Casimir bounds for Cr₄Gd as a trigonal bipyramid without equatorial bonds

Sites 1, 2, 3, 4 are Cr³⁺ (s = 3/2); site 5 is Gd³⁺ (s = 7/2). H = Σ J Sᵢ·Sⱼ over 6 bonds (model values, cm⁻¹):
J = 8 on 1–4, 2–4, 3–4
J = 1 on 1–5, 2–5, 3–5
Bound E₀, the lowest of its 2048 energies, by splitting H into solvable pieces.

Bounds are rounded outwards (lower ones down, upper ones up). Gaps, the slack and its shares come from the printed numbers.

If H is a sum of pieces, E₀ is at least the sum of their lowest eigenvalues. S(A) sums the spins on the sites A, so S(A)² = Σ s(s+1) + 2Σ Sᵢ·Sⱼ. Two such spins of sizes a and b, coupled to c (written a ⊗ b → c), have S(A)·S(B) = [c(c+1) − a(a+1) − b(b+1)]/2. Images are under the 6 symmetries generated by (2 3) and (1 2).

Minimizing each bond, E₀ ≥ −3×8×(3/2)×(3/2 + 1) − 3×(3/2)×(7/2 + 1) = −110.25. That would need S₄·S(1,2,3) = −3×3.75 = −11.25, below its minimum −8.25.

A star is a site with some of its neighbours. A linear program shares the couplings among stars:
  7 S₄·S(1,2,3) ≥ −7×(3/2)×(9/2 + 1) = −57.75
  S₁·S(4,5) ≥ −(3/2)×(5 + 1) = −9; likewise S₂·S(4,5) and S₃·S(4,5)
Pairs in several pieces get their full J: 7 + 1 = 8 on 1–4 (and pairs equivalent by symmetry). So E₀ ≥ −57.75 − 3×9 = −84.75. Bicliques such as S(4,5)·S(1,2,3) gain nothing.

Any state's mean energy bounds E₀ from above. A collinear state with 4, 5 down satisfies every bond and gives −3×18 − 3×5.25 = −69.75. In a coupled state Sᵢ acts as gᵢS(A) (projection theorem), with g = 1 at first. Joining A to B adds the energy K times the product S(A)·S(B), where K = Σ J gᵢgⱼ over the bonds between them:
  Align S(1,2,3) to 9/2: g = 1/3.
  S(1,2,3) with S₄, 9/2 ⊗ 3/2 → 3: product (12 − 24.75 − 3.75)/2 = −8.25, K = 3×8×(1/3) = 8, energy −66; g scales by (24.75 − 8.25)/12 = 11/8 and −3/8.
  S(1,2,3,4) with S₅, 3 ⊗ 7/2 → 1/2: product (0.75 − 12 − 15.75)/2 = −13.5, K = 3×1×(11/24) = 1.375, energy −18.5625.
So E₀ ≤ −66 − 18.5625 = −84.5625, with S = 1/2.

method | certified E₀ | relative gap to −84.5901
6 bonds | ≥ −110.250 | 30%
+ 11 stars | ≥ −84.750 | 0.19%
+ 4 bicliques | ≥ −84.750 | 0.19%
+ mixtures of S(A)², S(B)², S(A)·S(B) (<0.1 s) | ≥ −84.750 | 0.19%
SDP, ⟨O†O⟩ ≥ 0 for O linear in the spins (4 moments, <0.1 s) | ≥ −113.056 | 34%
SDP, O quadratic (20 moments, <0.1 s) | ≥ −84.5909 | <0.001%
collinear | ≤ −69.750 | 18%
coupled | ≤ −84.562 | 0.033%
diagonalization (blocks ≤ 44, <0.1 s) | −84.5902 to −84.5901 | 0

Uncertified ⟨Sᵢ·Sⱼ⟩, averaged over images, in the ground state (coupled state in brackets): −2.75 (−2.75) on 1–4, −6.21 (−6.19) on 1–5. The last split's slack, −84.5901 + 84.75 = 0.1599, divides among its pieces by how far their means in that state (from unrounded correlations) exceed their minima:
piece | mean | minimum | share with images
S₁·S(4,5) | −8.9546 | −9 | 85%
7 S₄·S(1,2,3) | −57.7263 | −57.75 | 15%

Diagonalization finds S = 1/2 for the ground state. It puts other total spins, led by 3/2, above −82.607, so at least 1.9831 cm⁻¹ higher.